Building a superpotential for the Haken exciton potential, one function at a time

In the continuum in three dimensions, H = −½∇² + V(r) in atomic units, with V(r) = −(1 + 2(e^(−0.5r) + e^(−r)))/r. Bound the lowest level E with ℓ = 0 and with ℓ = 1 by factorizing H. Errors are relative to the binding energy.

Bounds are rounded outwards (lower ones down, upper ones up). Errors come from the printed numbers, unless stated otherwise; those marked "under" are worst cases, rounded up.

For ℓ = 0 and any φ(r), let A = d/dr − 1/r + φ. On reduced radial functions H = ½A†A + L, where L = V + ½(φ′ + 2φ/r − φ²), so E ≥ inf L (Barta), as A†A ≥ 0. If the solution of Au = 0 has a finite norm and energy, it gives the upper bound ⟨L⟩. Maximizing inf L is a convex problem. Of 27 candidate terms, each step adds the one that does best and can be rounded and proved in interval arithmetic, with near ties going to the shorter formula. A few of the others, picked by rank, are compared with it, using unrounded and uncertified optima. The tables give each step's bounds, L at a few radii, and the time to round and prove the lower bound. Errors are measured from the middle of the node count's interval.

1. Alone, 1/(1 + r) leaves an error of 20%. Using e^(−r) instead would make it 1.2 times as large, and using a constant instead would make it 1.3 times as large. With φ = 6/(1 + r), L = −1/r + 6/(r(1 + r)) − 2e^(−0.5r)/r − 21/(1 + r)² − 2e^(−r)/r ≥ −11.84, tightest at r ≈ 0.19. Here u = r (1 + r)⁻⁶.
2. Adding r/(1 + r²) removes 95% of the error. That gain would be 99.9% as large with r e^(−r), 99% with r e^(−r²) and under 1% with 1/r. With φ = 5.1/(1 + r) + 3.7r/(1 + r²), L = −1/r + 5.1/(r(1 + r)) − 2e^(−0.5r)/r + 5.55/(1 + r²) − 15.555/(1 + r)² − 18.87r/((1 + r)(1 + r²)) − 2e^(−r)/r − 10.545r²/(1 + r²)² ≥ −9.936, tightest at r ≈ 0.12 and 0.52. Here u = r (1 + r²)^(−1.85) (1 + r)^(−5.1).
3. Adding a constant removes 84% of the error. That gain would be 73% as large with r/(0.04 + r²), 58% with 1/(0.2 + r) and under 1% with 1/r. With φ = 0.6/(1 + r) + 0.22r/(1 + r²) + 4.4168, L = 3.4168/r − 9.75406112 + 0.6/(r(1 + r)) − 2.65008/(1 + r) − 2e^(−0.5r)/r + 0.33/(1 + r²) − 0.971696r/(1 + r²) − 0.48/(1 + r)² − 0.132r/((1 + r)(1 + r²)) − 2e^(−r)/r − 0.2442r²/(1 + r²)² ≥ −9.853, tightest at r ≈ 0.14 and 0.79.
4. Adding r e^(−r) removes 99% of the error. That gain would be 98% as large with e^(−2r). With φ = 0.566/(1 + r) − 0.12r/(1 + r²) + 4.4343 + 0.4556r e^(−r), φ′ = −0.566/(1 + r)² + 0.12(1 + r)(r − 1)/(1 + r²)² + 0.4556(1 − r)e^(−r) and L ≥ −9.83725, tightest at r ≈ 0.092, 0.30 and 0.73.

A validated node count gives −9.83708791 < E < −9.83708789.
step | lower | error | upper | error | L(0.03) | L(0.13) | L(0.27) | L(0.48) | L(1) | time
1 | −11.84 | 20% | −9.51 | 3.3% | 10.68 | −11.22 | −11.35 | −9.08 | −5.20 | 10 ms
2 | −9.936 | 1.0% | −9.8349 | 0.022% | −8.331 | −9.932 | −9.835 | −9.930 | −8.866 | 30 ms
3 | −9.853 | 0.16% | −9.8370822 | 0.000058% | −9.543 | −9.852 | −9.839 | −9.840 | −9.846 | 0.3 s
4 | −9.83725 | 0.0016% | −9.837087856 | under 6×10⁻⁷% | −9.83402 | −9.83718 | −9.83723 | −9.83705 | −9.83452 | 0.1 s

Refitting without one term multiplies the final unrounded error by 18000 (1/(1 + r)), 20 (r/(1 + r²)), 380 (a constant) and 100 (r e^(−r)). At step 4 the dual optimum (uncertified), the lowest-energy distribution that these terms can't rule out, puts probabilities 0.229, 0.649 and 0.122 at r ≈ 0.0868, 0.305 and 0.715. Its ⟨r⟩ ≈ 0.305 and ⟨V⟩ ≈ −22.0 compare with the true 0.305 and −22.0.

For ℓ = 1, L = V + ½(φ′ + 4φ/r − φ²).

1. Alone, 1/(5 + r) leaves an error of 6.0%. Using e^(−0.2r) instead would make it 1.5 times as large, and using 1/√r instead would make it 10 times as large. With φ = 13/(5 + r), L = −1/r + 26/(r(5 + r)) − 2e^(−0.5r)/r − 91/(5 + r)² − 2e^(−r)/r ≥ −1.151, tightest at r ≈ 0.82. Here u = r² (5 + r)⁻¹³.
2. Adding r/√(25 + r²) removes 97% of the error. That gain would be 96% as large with r/(25 + r²). With φ = 12.5001/(5 + r) + 0.572r/√(25 + r²), L = −1/r + 1.43/√(25 + r²) + 25.0002/(r(5 + r)) − 2e^(−0.5r)/r − 0.163592r²/(25 + r²) − 7.1500572r/((5 + r)√(25 + r²)) − 84.376300005/(5 + r)² − 0.286r²/(25 + r²)^(3/2) − 2e^(−r)/r ≥ −1.0878, tightest at r ≈ 0.060 and 1.2. Here u = r² (5 + r)^(−12.5001) exp(−0.572√(25 + r²)).
3. Adding r/(25 + r²) removes 98% of the error. That gain would be 80% as large with r e^(−0.25r²). With φ = 12.503/(5 + r) + 0.984r/√(25 + r²) − 2.08265r/(25 + r²), φ′ = −12.503/(5 + r)² + 24.6/(25 + r²)^(3/2) + 2.08265(5 + r)(r − 5)/(25 + r²)² and L ≥ −1.086032, tightest at r ≈ 0.61 and 1.8.

A validated node count gives −1.08598927 < E < −1.08598926.
step | lower | error | upper | error | L(0.2) | L(0.63) | L(1.1) | L(1.7) | L(3) | time
1 | −1.151 | 6.0% | −1.0813 | 0.43% | −0.601 | −1.135 | −1.134 | −1.050 | −0.854 | 10 ms
2 | −1.0878 | 0.17% | −1.085966 | 0.0021% | −1.0870 | −1.0868 | −1.0877 | −1.0860 | −1.0629 | 50 ms
3 | −1.086032 | 0.0039% | −1.085989246 | under 3×10⁻⁶% | −1.08444 | −1.086031 | −1.086014 | −1.086031 | −1.085732 | 80 ms

At step 3 the dual optimum (uncertified), the lowest-energy distribution that these terms can't rule out, puts probabilities 0.54 and 0.46 at r ≈ 0.649 and 1.81. Its ⟨r⟩ ≈ 1.18 and ⟨V⟩ ≈ −3.45 compare with the true 1.18 and −3.45.

These factorizations alone put the excitation energy between 8.75105 and 8.75127.